Band minimum with Rashba spin–orbit coupling, in a rectangular lattice with plane group p2mg

A spin-½ particle in the infinite plane has H = p² + 0.5 p₁σy − 0.5 p₂σx + V, where p₁ and p₂ are the components of −i∇ along ∇x and across it (on the side of ∇y), and

V = −0.5 C₁ + 0.8 C₂ + 0.4 C₃
C₁ = cos y
C₂ = sin x sin y
C₃ = cos 2x cos y

The coordinates are the phases bᵢ·r of the cell's reciprocal basis, so ∇² = ∂x² + 1.5∂y², with energies in units of ħ²b₁²/2m. Reciprocal vectors G = (h, j) have integer entries, and |G|² = h² + 1.5j². Bound its least energy E₁ over all Bloch vectors.

Bounds are rounded outwards (lower ones down, upper ones up), and squared distances are rounded up. Percentages come from the printed numbers.

Term by term V ≥ −(0.5×1 + 0.8×1 + 0.4×1) = −1.7, and subdividing the cell proves V ≥ v = −1.21. First bound E₀, the least energy of p² + V, whose eigenfunction is positive and so fully symmetric.

function | t = p² | mean square
f₁ = 1 | 0 | 1
f₂ = cos y | 1.5 | 1/2
f₃ = sin x sin y | 2.5 | 1/4
f₄ = cos 2x | 4 | 1/2
f₅ = cos 2x cos y | 5.5 | 1/4
f₆ = cos 2y | 6 | 1/2
f₇ = sin x sin 2y | 7 | 1/4
f₈ = cos 2x cos 2y | 10 | 1/4

C₁f₁ = f₂
C₂f₁ = f₃
C₃f₁ = f₅
Vf₁ = −0.5 f₂ + 0.8 f₃ + 0.4 f₅
C₁f₂ = (1/2) f₁ + (1/2) f₆
C₂f₂ = (1/2) f₇
C₃f₂ = (1/2) f₄ + (1/2) f₈
Vf₂ = −0.25 f₁ + 0.2 f₄ − 0.25 f₆ + 0.4 f₇ + 0.2 f₈

Orthogonal to f₁ and f₂, p² + V ≥ t + v ≥ 2.5 − 1.21 = 1.29. So E = −0.193 is a lower bound if the Schur complement of p² + V − E on f₁ and f₂ is nonnegative. Each other function lowers that by at most the product of its couplings over t + v − E, which leaves [[a, b], [b, c]], with
a = 0.193 − 0.16/1.483 − 0.04/4.483 ≥ 0.0761
c = 0.8465 − 0.02/2.983 − 0.03125/4.983 − 0.04/5.983 − 0.01/8.983 ≥ 0.8257
b = −0.25
As a > 0 and ac ≥ b², E₀ ≥ −0.193. From above, f₁ + u f₂ has energy (−0.5 u + 0.75 u²)/(1 + 0.5 u²), and u = 0.32 gives E₀ ≤ −0.079. More functions give −0.14797 ≤ E₀ ≤ −0.14796.

Without V the least energy is min [p² − 0.5 |p|] = −0.0625, so E₁ ≥ −1.2725. Multiplying the minimizing spinor plane wave by that eigenfunction gives E₁ ≤ E₀ − 0.0625 ≤ −0.2104. Completing squares, H = (p₁ + 0.25σy)² + (p₂ − 0.25σx)² − 0.125 + V. A gauge field, even a matrix one, can't bring the kinetic energy below that of the spinor's modulus, so this diamagnetic inequality gives E₁ ≥ E₀ − 0.125 ≥ −0.2730. Or give a share s of p² to the spin terms and the rest to V, and add the two parts' least energies. These rows include the best of s = 0.1, 0.2, …, 0.9:

s | spin part ≥ | lattice part ≥ | E₁ ≥
0.2 | −0.3125 | −0.1811 | −0.4936
0.4 | −0.1563 | −0.2317 | −0.3880
0.6 | −0.1042 | −0.3174 | −0.4216

V's symmetries, with the spin turned to match, and time reversal leave 1/4 of the zone, a quadrilateral with corners Γ = (0, 0), X = (1/2, 0), Y = (0, 1/2) and S = (1/2, 1/2). Keep 82 spinor waves, and use H ≥ p² − 0.5 |p| − 1.21 on the rest, with |p| ≥ |G| − max |k|, in a Schur complement at energy 0.7, to get a lower matrix. Cut the domain into cells, and let μ be the lower matrix's least eigenvalue at k, which is at most the lowest band there. For any point c, μ − |k − c|² is concave in k, so its least value at the corners bounds the whole cell. With rounded entries, eight triangles give E₁ ≥ −0.2399:

corners | μ there | c | squared distance to c | least difference
Γ, (0, 1/4), (1/4, 1/4) | −0.1672, −0.2114, −0.2061 | (0.11, 0.18) | 0.0607, 0.0195, 0.0270 | −0.2331
Γ, (1/4, 0), (1/8, 1/8) | −0.1672, −0.2249, −0.2171 | (0.2, 0.05) | 0.0438, 0.0063, 0.0141 | −0.2312
(0, 1/4), Y, (1/4, 1/4) | −0.2114, −0.1245, −0.2061 | (0.11, 0.26) | 0.0123, 0.0985, 0.0198 | −0.2259
(1/8, 1/8), (1/4, 0), (1/4, 1/4) | −0.2171, −0.2249, −0.2061 | (0.25, 0.1) | 0.0166, 0.0150, 0.0338 | −0.2399
(1/4, 0), (3/8, 1/8), (1/4, 1/4) | −0.2249, −0.2026, −0.2061 | (0.25, 0.1) | 0.0150, 0.0166, 0.0338 | −0.2399
(1/4, 0), X, (3/8, 1/8) | −0.2249, −0.1651, −0.2026 | (0.28, 0.03) | 0.0023, 0.0498, 0.0226 | −0.2272
(1/4, 1/4), Y, S | −0.2061, −0.1245, −0.0652 | (0.19, 0.31) | 0.0090, 0.0903, 0.1503 | −0.2155
(1/4, 1/4), X, S | −0.2061, −0.1651, −0.0652 | (0.38, 0.18) | 0.0243, 0.0630, 0.1680 | −0.2332

Ritz's value at about (0.248, 0), found by the bisection below, gives E₁ ≤ −0.224845. The slack is the distance to the best upper bound, as a share of E₀ − E₁ ≈ 0.0769. Now bisect the worst cell repeatedly, each half keeping its parent's bound if that is better. Here the corner values and distances aren't rounded.

method | E₁ ≥ | slack | time
diamagnetic | −0.2730 | 63% | –
sharing, s = 0.4 | −0.3880 | 212% | –
two triangles | −0.2791 | 71% | 9 ms
eight triangles | −0.2399 | 20% | 61 ms
30 triangles | −0.22518 | 0.44% | 0.2 s
120 triangles | −0.224856 | 0.014% | 0.8 s

So −0.224856 ≤ E₁ ≤ −0.224845. At Γ the band is at least −0.1672, so the minimum isn't there. The spin terms gain between 1.23 and 1.24 times what they do without V. At other couplings:

spin–orbit terms times | E₀ − E₁ | without V | a near-best k
0.5 | [0.0192, 0.0193] | 0.0156 | (0.13, 0)
1 | [0.0768, 0.0769] | 0.0625 | (0.25, 0)
1.5 | [0.1730, 0.1731] | 0.1406 | (0.37, 0)